Second-order bounds on the occupation of 8π in GeBr

GeBr has a bond of 2.35 Å, with z pointing from Ge to Br. Ĥ is the Coulomb Hamiltonian of 11 electrons (56 more are frozen) in 8 orbitals: 13σ² 14σ² 7π⁴ 15σ² 8π¹ of Hartree–Fock (ROHF) in cc-pVTZ, and the 2 virtual combinations closest to the STO-3G space. Its rounded integrals define a finite-basis problem, not the continuum one. Energies are in Eh, with totals counted from E(ROHF) = −4647.888 Eh. The spin-averaged Fock levels are 13σ −0.998 (91% on Br), 14σ −0.614 (71% on Ge), 7π −0.426/−0.424, 15σ −0.409 (51% on Br), 8π −0.115/0.065 and 16σ 0.219 (72% on Ge). Percentages are uncertified weights of orbitals on atoms and, below, of vectors in excitations i → a of the ROHF determinant (only the largest are listed).

ψ is the lowest of 252 ²B₁ states (in C₂v), and A is the occupation of 8π, the number of electrons in that shell. Operators are projected on these states. Enclose ⟨A⟩ in ψ with a width quadratic in the error of the trial states φ: Ritz vectors in the Hartree–Fock determinant's Krylov spaces. A sharp floor under the second level may be used. Bounds are rounded outwards. Widths are taken from the printed bounds; other table entries, intermediate steps and diagnostics use unrounded values.

As exceptions, shares of the width and ratios quoted in the text come from the printed numbers. The bound s on the sine of φ's angle to ψ is rounded up.

The one-electron matrix of A has the rounded eigenvalues 0 (×6), 1 (×2). Filling the unrounded ones from either end with 6 up spins and 5 down spins gives A₋ = 0 ≤ A ≤ A₊ = 4. The second ²B₁ level (89% 7π → 8π), rounded down, is β = 0.191. A verified Cholesky factorization of Ĥ − β plus a rank-one term proves that only ψ lies below it (this step needs the whole matrix, and is not timed below). Let E and a be the means in φ, r = (Ĥ − E)φ, σ = ‖r‖ and f = (A − a)φ. By Temple and Eckart, the sine of φ's angle to ψ is at most s = σ/√(σ² + (β − E)²).

For x ⊥ φ, subtracting [Ĥ, |x⟩⟨φ| − |φ⟩⟨x|] from A leaves ⟨A⟩ unchanged since ψ is an eigenstate (the hypervirial theorem). In φ, the mean becomes a′ = a − 2⟨r, x⟩ and the spread ρ = ‖f − Kx‖, where K is Ĥ − E projected off φ. Splitting ψ along and across φ then puts ⟨A⟩ between a′ ∓ 2sρ + s²(A∓ − a′ ∓ 2σ‖x‖), and solving Kx ≈ f removes the term linear in s.

Krylov 6 has E = −0.0271 and σ = 0.01156, so s = 0.01156/√(0.01156² + 0.2181²) ≈ 0.0530. It has a = 1.0417, ‖f‖ = 0.2730 and ⟨r, f⟩ = 0.000266. On f, K has mean 0.69332 and root mean square 0.72105, so the best multiple is x = (0.69332/0.72105²) f = 1.33 f, with ρ = 0.2730×√(1 − (0.69332/0.72105)²) ≈ 0.0750. With x minimizing ρ among m vectors f, Kf, …:
m | ms | ρ | ‖x‖ | a′ | 2sρ | lower | upper
0 | – | 0.273 | 0 | 1.0417 | 0.0289 | 1.009 | 1.079
1 | 2 | 0.0750 | 0.364 | 1.0410 | 0.00794 | 1.030 | 1.058
2 | 7 | 0.0566 | 0.384 | 1.0412 | 0.00599 | 1.032 | 1.056
4 | 12 | 0.0246 | 0.427 | 1.0416 | 0.00261 | 1.036 | 1.053
8 | 18 | 0.00560 | 0.454 | 1.0424 | 0.000592 | 1.038 | 1.052
16 | 26 | 7.32×10⁻⁵ | 0.458 | 1.0425 | 7.75×10⁻⁶ | 1.039 | 1.051

At m = 8 the bounds are 1.0424 − 0.000592 − 0.00280×(1.042 + 0.010) and 1.0424 + 0.000592 + 0.00280×(2.958 + 0.010). The two terms in ρ are then 8.5% of the width, against 83% at m = 0. The last x is 33% 14σ 15σ → 8π², 22% 15σ² → 8π² and 14% 14σ² → 8π², and its largest contributions to a′ − a are 0.0015 (7π → 8π), −0.00077 (14σ 15σ → 8π²) and −0.00055 (14σ² → 8π²).

Diagonalization gives 1.042907, from which these errors are counted. Each row uses the first m within 15% of its best width, and the last column divides its width by 0.0429, the distance from ROHF's 1.0000 to the uncertified true 1.0429 (A₋ or A₊ marks a bound no better than that):
φ | dimension | σ | s | error of a | of the last a′ | width at m = 0 | m used | lower | upper | relative width
ROHF | 1 | 0.154 | 0.627 | −0.043 | −0.043 | 1.6 | 0 | 0.6 | 2.2 | 37
Krylov 2 | 2 | 0.0691 | 0.308 | −0.023 | −0.0074 | 0.62 | 2 | 0.90 | 1.34 | 10
Krylov 4 | 4 | 0.0231 | 0.106 | −0.0052 | −0.0014 | 0.16 | 8 | 1.028 | 1.076 | 1.1
Krylov 6 | 6 | 0.0116 | 0.0530 | −0.0012 | −0.00043 | 0.070 | 8 | 1.038 | 1.052 | 0.33
Krylov 8 | 8 | 0.00480 | 0.0220 | −0.00030 | −6.8×10⁻⁵ | 0.027 | 16 | 1.0423 | 1.0443 | 0.047
Krylov 12 | 12 | 0.000854 | 0.00392 | −2.0×10⁻⁵ | −7.4×10⁻⁷ | 0.0044 | 16 | 1.042889 | 1.042953 | 0.0015

For ROHF the commutator gains less than 15%. From Krylov 2 to Krylov 12, s falls 79-fold, the plain width 140-fold and the corrected one 6900-fold. The ROHF value, 1.000000, is first excluded by Krylov 4, and Krylov 12 proves that correlation in this space raises ⟨A⟩ by 0.042889 to 0.042953. The largest changes of occupation from ROHF are 14σ −0.024, 7π −0.013, 15σ −0.032, 8π +0.043 and 16σ +0.027 (uncertified).

Changing Ge–Br from 2.35 Å, with new orbitals, Krylov 12 gives:
Ge–Br | ROHF | range | s | m | ρ | a′ | lower | upper
2.00 Å | 1 | [0, 4] | 0.0026 | 16 | 4.7×10⁻⁵ | 1.041111 | 1.041104 | 1.041131
2.70 Å | 1 | [0, 4] | 0.0092 | 16 | 0.00020 | 1.04243 | 1.04233 | 1.04268
3.20 Å | 1 | [0, 4] | 0.019 | 16 | 0.00060 | 1.0394 | 1.0390 | 1.0405
3.80 Å | 1 | [0, 4] | 0.037 | 16 | 0.0011 | 1.0358 | 1.0343 | 1.0400

So ⟨A⟩ is higher at 2.35 Å than at any other value shown.